Enclosing the natural occupation numbers of CCCO

CCCO is linear, in the order C–C′–C″–O along z. It has C–C′ = 1.28 Å, C′–C″ = 1.30 Å and C″–O = 1.15 Å. Ĥ is the Coulomb Hamiltonian of 10 electrons (16 more are frozen) in 9 orbitals: 1π⁴ 9σ² 2π⁴ of Hartree–Fock (RHF) in cc-pVDZ, and the lowest 4 of the 7 virtual combinations closest to the STO-3G space. Its rounded integrals define a finite-basis problem, not the continuum one. Energies are in mEh, with totals counted from E(RHF) = −188.343 Eh. The Fock levels are 1π −686 (61% on O), 9σ −485 (94% on C), 2π −434 (57% on C′), 3π 102 (45% on C) and 4π 405 (38% on C′). Percentages are uncertified weights of orbitals on atoms and, below, of vectors in excitations i → a of the RHF determinant (only the largest are listed).

ψ is the lowest of 1500 ¹A₁ states (in C₂v), and n₁ ≥ … ≥ n₉ are the eigenvalues of its spin-summed one-electron density matrix. Given sharp floors L under its energy and β under the next level, bound them from the energies E and occupations of trial states φ: configuration interaction truncated by excitation rank. Bounds are rounded outwards. Widths are taken from the printed bounds; other table entries, intermediate steps and diagnostics use unrounded values.

As an exception, sums of occupations come from their rounded bounds. The margin (±) from Weyl's inequality is rounded up.

The second ¹A₁ level (85% 2π → 3π), rounded down, is β = 85. A verified Cholesky factorization of Ĥ − β plus a rank-one term proves that only ψ lies below it (this step needs the whole matrix, and is not timed below). A converged Temple bound gives L ≈ −124.370. By Eckart, the angle between φ and ψ has sin²θ ≤ (E − L)/(β − L). Half of any orbital's occupation is a probability, sin²α, and no measurement separates two states by more than their angle, so α moves by at most θ. By min–max this holds for each n_k.

CISDT lies 5.7159 above L, so θ ≤ arcsin √(5.7159/209.370) ≈ 0.1660. Its n₆ = 0.0759 has α = 0.1961, so ψ's lies between 2 sin²(0.1961 − θ) and 2 sin²(0.1961 + θ), in [0.001, 0.251]. Its n₅ = 1.9366 has α = 1.3918, so ψ's lies between 2 sin²(1.3918 − θ) and 2 sin²(1.3918 + θ), in [1.771, 2]. Weyl's inequality with the trace distance gives only n₆ = 0.0759 ± 0.331, which does not even prove it positive. The last column divides by the uncertified true n₆ = 0.0861.
φ | dimension | ms to find φ | E − L | θ ≤ | true θ (uncertified) | n₅ of φ | of ψ | n₆ of φ | of ψ | width/n₆
RHF | 1 | <0.1 | 124 | 0.880 | 0.35 | 2 | [0.811, 2] | 0 | [0, 1.189] | 14
CISD | 87 | 0.5 | 16.5 | 0.285 | 0.11 | 1.9562 | [1.647, 2] | 0.0554 | [0, 0.382] | 4.4
CISDT | 335 | 4 | 5.72 | 0.166 | 0.057 | 1.9366 | [1.771, 2] | 0.0759 | [0.001, 0.251] | 2.9
CISDTQ | 807 | 34 | 0.571 | 0.0523 | 0.015 | 1.9307 | [1.887, 1.964] | 0.0844 | [0.047, 0.132] | 0.99
CISDTQ5 | 1223 | 130 | 0.0733 | 0.0188 | 0.0049 | 1.9295 | [1.915, 1.943] | 0.0859 | [0.071, 0.102] | 0.36
CISDTQ56 | 1445 | 210 | 0.00261 | 0.00354 | 0.00084 | 1.9294 | [1.9267, 1.9320] | 0.0861 | [0.0832, 0.0890] | 0.067

With CISDTQ56's θ ≤ 0.00354:
occupation | φ's natural orbital | in φ | α | in ψ
n₁ | 100% 9σ | 1.9728 | 1.4538 | [1.9711, 1.9744]
n₂, n₃ | 97% 1π | 1.9638 | 1.4359 | [1.9619, 1.9657]
n₄, n₅ | 97% 2π | 1.9294 | 1.3817 | [1.9267, 1.9320]
n₆, n₇ | 100% 3π | 0.0861 | 0.2090 | [0.0832, 0.0890]
n₈, n₉ | 100% 4π | 0.0343 | 0.1314 | [0.0325, 0.0363]

The weak occupations, from n₆ on, add up to [0.231, 0.251], while 10 less the others gives [0.230, 0.252]. Between 0.02 and 1.98, a common rule for choosing active orbitals, lie n₁ to n₉, and provably no others. Lowering L by 0.1 would widen n₆ to [0.069, 0.105], by 1 to [0.038, 0.151] and by 10 to [0, 0.339].